Random springs in a harmonic chain of linked triangles: the zero-point energy

Atoms of mass 1 (A) and 2 (B) on the infinite chain of linked triangles (each triangle has a base AA and a tip B, and a link joins each base to the next) have one displacement x each. An A site (2/3 of all) has 1 tip bond, 1 base bond and 1 link bond, and a B site has 2 tip bonds. A bond costs ½K(x_i − x_j)², with K = 2 (tip), 2 (base) and 1 (link), and each site has a tether x². Independently, with probability 1/4, each tip bond has its stiffness multiplied by 1/4.
Bound the quantum ground-state energy per atom, e, with ħ = 1.

Bounds and ranges, including those in percent, are rounded outwards (lower ends down, upper ends up). Gaps and other percentages come from the printed bounds.

Let ξ = 1 or 1/4 be the factor on a tip bond's stiffness, so that ξ_k = ⟨ξᵏ⟩ = 13/16, 49/64, 193/256, 769/1024. With D the force-constant matrix in mass-weighted coordinates, e = ½ tr √D per atom. This is 1.134379 to 1.134380 if every ξ = 1, and 0.965316 to 0.965317 if every ξ = 1/4. It is jointly concave in the ξ's and, as a trace norm, jointly convex in their square roots. By Jensen's inequality, the uniform crystal with ξ = 13/16 gives e ≤ 1.09657, and that with ξ = 49/64 = ⟨√ξ⟩² gives e ≥ 1.08675. Raising one ξ lowers D^(−1/2), and with it the slope of e in any other, so e is also concave in the probability. Two pure domains thus give e ≥ 3/4 × 1.134379 + 1/4 × 0.965316 ≥ 1.09211.

At most μ₀ = 1 mode per atom can have ω > 0. The moments μ_k = tr Dᵏ per atom are sums over closed walks on the springs. Staying on one has the weight K(1/m_i + 1/m_j), and stepping to another at the same atom ±K/m (a tether is a spring with one end fixed). Using one tip bond j times brings a factor ξ_j:
μ₁ = 11/3 + 2ξ₁ = 127/24
μ₂ = 61/3 + (44/3)ξ₁ + 6ξ₂ + (2/3)ξ₁² = 14317/384
μ₃ = 401/3 + 122ξ₁ + 66ξ₂ − 6ξ₁² + 18ξ₃ + 6ξ₁ξ₂ = 455677/1536
μ₄ = 939 + (3208/3)ξ₁ + (1948/3)ξ₂ − (260/3)ξ₁² + 264ξ₃ − (56/3)ξ₁ξ₂ + 54ξ₄ + 24ξ₁ξ₃ + (38/3)ξ₂² = 5115625/2048

Now 2e sums ω over the modes, and μ_k sums ω²ᵏ. By Hölder's inequality, e ≤ ½√(μ₀μ₁) ≤ 1.1502 and e ≥ ½√(μ₁³/μ₂) ≥ 0.9967. Polynomials that are nonnegative for ω ≥ 0 and have no odd power beyond ω, summed over the modes, do better:
(ω − 1.5)²(ω − 3)²(ω² + 9ω + 24.75) = ω⁶ − 27ω⁴ + 379.6875ω² − 820.125ω + 501.1875 ≥ 0, so 1640.25e ≤ 501.1875μ₀ + 379.6875μ₁ − 27μ₂ + μ₃, or e ≤ 1.0977.
ω(ω − 2)²(ω − 3)²(31ω³ + 310ω² + 1111ω + 1500) = 31ω⁸ − 842ω⁶ + 8623ω⁴ − 50004ω² + 54000ω ≥ 0, so 108000e ≥ 50004μ₁ − 8623μ₂ + 842μ₃ − 31μ₄, or e ≥ 1.0691.

Such polynomials with n double roots need the moments up to μ_2n, and the best roots are Gauss nodes. The moments are exact, from an expansion in the fluctuations of ξ with the listed number of terms.
n | μ_2n/μ_(2n−1) | terms | e ≥ | e ≤ | gap/upper bound | seconds from n − 1 to n
2 | 8.42 | 33 | 1.0714 | 1.0973 | 2.4% | 0.002
3 | 8.89 | 73 | 1.0902 | 1.0936 | 0.31% | 0.003
4 | 9.14 | 157 | 1.09288 | 1.09331 | 0.039% | 0.003
5 | 9.29 | 306 | 1.093197 | 1.093282 | 0.0078% | 0.005
6 | 9.39 | 573 | 1.093252 | 1.093276 | 0.0022% | 0.006
7 | 9.46 | 1070 | 1.093271 | 1.093275 | 0.00037% | 0.009
In all, 1.093271 ≤ e ≤ 1.093275.

The random mixture lies 0.105% to 0.107% above two pure domains. At other probabilities, with n = 15:
probability | μ₁ | μ₂ | e ≥ | e ≤ | excess over domains
0.1 | 331/60 | 39.908 | 1.118030 | 1.118031 | 0.049% to 0.050%
0.5 | 59/12 | 3163/96 | 1.051395 | 1.051396 | 0.147% to 0.148%
0.75 | 109/24 | 11005/384 | 1.008743 | 1.008744 | 0.115% to 0.116%
0.9 | 259/60 | 26.108 | 0.982779 | 0.982780 | 0.056% to 0.057%